Casimir inequalities for the spin-(5/2, ½) Heisenberg two-leg ladder

Each cell n ∈ ℤ has spins aₙ and bₙ of lengths 5/2 and ½ (ħ = 1), and

H = Σₙ [4 (aₙ·aₙ₊₁ + bₙ·bₙ₊₁) + aₙ·bₙ].

Bound the ground-state energy per cell, e, in exact rationals by adding angular momenta.

Bounds and percentage ranges are rounded outwards (lower ends down, upper ends up), but a fraction's decimal after ≈ is rounded to the nearest. The gap and percentages come from the printed bounds.

Averaged over n, let x = ⟨aₙ·aₙ₊₁⟩, y = ⟨bₙ·bₙ₊₁⟩ and z = ⟨aₙ·bₙ⟩, so that e = 4x + 4y + z. A block here is two groups of spins, with one coupling inside each and one between them. The pairs in a group of total length A add up to [A(A + 1) − Σs(s + 1)]/2, and groups of lengths A ≥ B have a scalar product in [−B(A + 1), AB]. A block's lowest level is a linear inequality on the means, and a linear program combines these.

Single bonds give x ≥ −35/4, y ≥ −3/4 and z ≥ −7/4, so e ≥ −35 − 3 − 7/4 = −159/4 = −39.75.

Blocks of three spins:
- a₂·(a₁ + a₃) ≥ −5/2×(5 + 1), so x ≥ −15/2 (the last optimum had −35/4).
- b₂·(b₁ + b₃) ≥ −½×(1 + 1), so y ≥ −1/2 (was −3/4).
- b₂·(b₁ + a₂) ≥ −½×(3 + 1), so y + z ≥ −2 (was −5/2).
Then e = 4x + 3y + (y + z) ≥ −30 − 3/2 − 2 = −67/2 = −33.5. An optimal point is x = −15/2, y = −1/2, z = −3/2.

Blocks of four spins:
- b₂·(b₁ + a₂ + b₃) ≥ −½×(7/2 + 1), so 2y + z ≥ −9/4 (was −5/2).
Then e = 4x + 2y + (2y + z) ≥ −30 − 1 − 9/4 = −133/4 = −33.25. An optimal point is x = −15/2, y = −1/2, z = −5/4. Such blocks of five or six gain nothing in x, y and z alone.

All two-group blocks of up to six among seven consecutive spins (ordered a₁, b₁, a₂, …), with 10 unknowns, stay at −133/4.

From above, take products of blocks in which two groups at full length are coupled to their least total spin. The projection theorem gives the moments, and a bond between blocks has their product. Periods of 1, 2, 3 and 4 cells were searched.
- Single spins, repeated every two cells: point a₁, b₂ up and b₁, a₂ down. Then x = −25/4, y = −1/4 and z = −5/4, so e ≤ −109/4 = −27.25.
- Pairs: nothing lower was found.
- Up to five spins, repeated every four cells: couple a₂ + b₃ + a₄ (spin 11/2) with a₃ to total spin 3, pointing down, so that, for example, ⟨a₃·b₃⟩ = −65/44, ⟨a₂·a₃⟩ = −325/44, ⟨bᶻ₃⟩ = −39/88, ⟨aᶻ₂⟩ = −195/88 and ⟨aᶻ₃⟩ = 15/8; point a₁, b₂, b₄ up and b₁ down. Then x = (−2×975/176 − 2×325/44)/4 = −2275/352, y = (−2×1/4 − 2×39/176)/4 = −83/352 and z = (−5/4 − 2×195/176 − 65/44)/4 = −435/352, so e ≤ −897/32 ≈ −28.0313.

Numerically, locally translation-invariant density matrices on 7 spins certify e ≥ −32.556 (0.7 s for the best cluster tried), and a matrix-product state of bond dimension 32 certifies e ≤ −31.339 (2 s). The gap between the rational bounds −133/4 and −897/32 is 5.22, about 17% of |e| ≈ 31.339. By the numerical bounds, the rational lower bound's own error is 13 to 37% of that gap.

The matrix-product state has x = −7.159, y = −0.402 and z = −1.096 (uncertified). Its excess over −133/4, which includes its own error, is the sum of each inequality's slack times its multiplier:

inequality | slack | multiplier | product
x ≥ −15/2 | 0.341 | 4 | 1.364
y ≥ −1/2 | 0.098 | 2 | 0.196
2y + z ≥ −9/4 | 0.350 | 1 | 0.350

These products, from the rounded means, add up to 1.910.

With coupling J on the z bonds, e = 4x + 4y + Jz. Other blocks then matter too:
- a₂·(a₁ + b₂ + a₃) ≥ −5/2×(11/2 + 1), so 2x + z ≥ −65/4.

J | optimal x, y, z | e ≥
0 to 4 | −15/2, −1/2, −5/4 | −32 − (5/4)J
4 to 16 | −29/4, −1/4, −7/4 | −30 − (7/4)J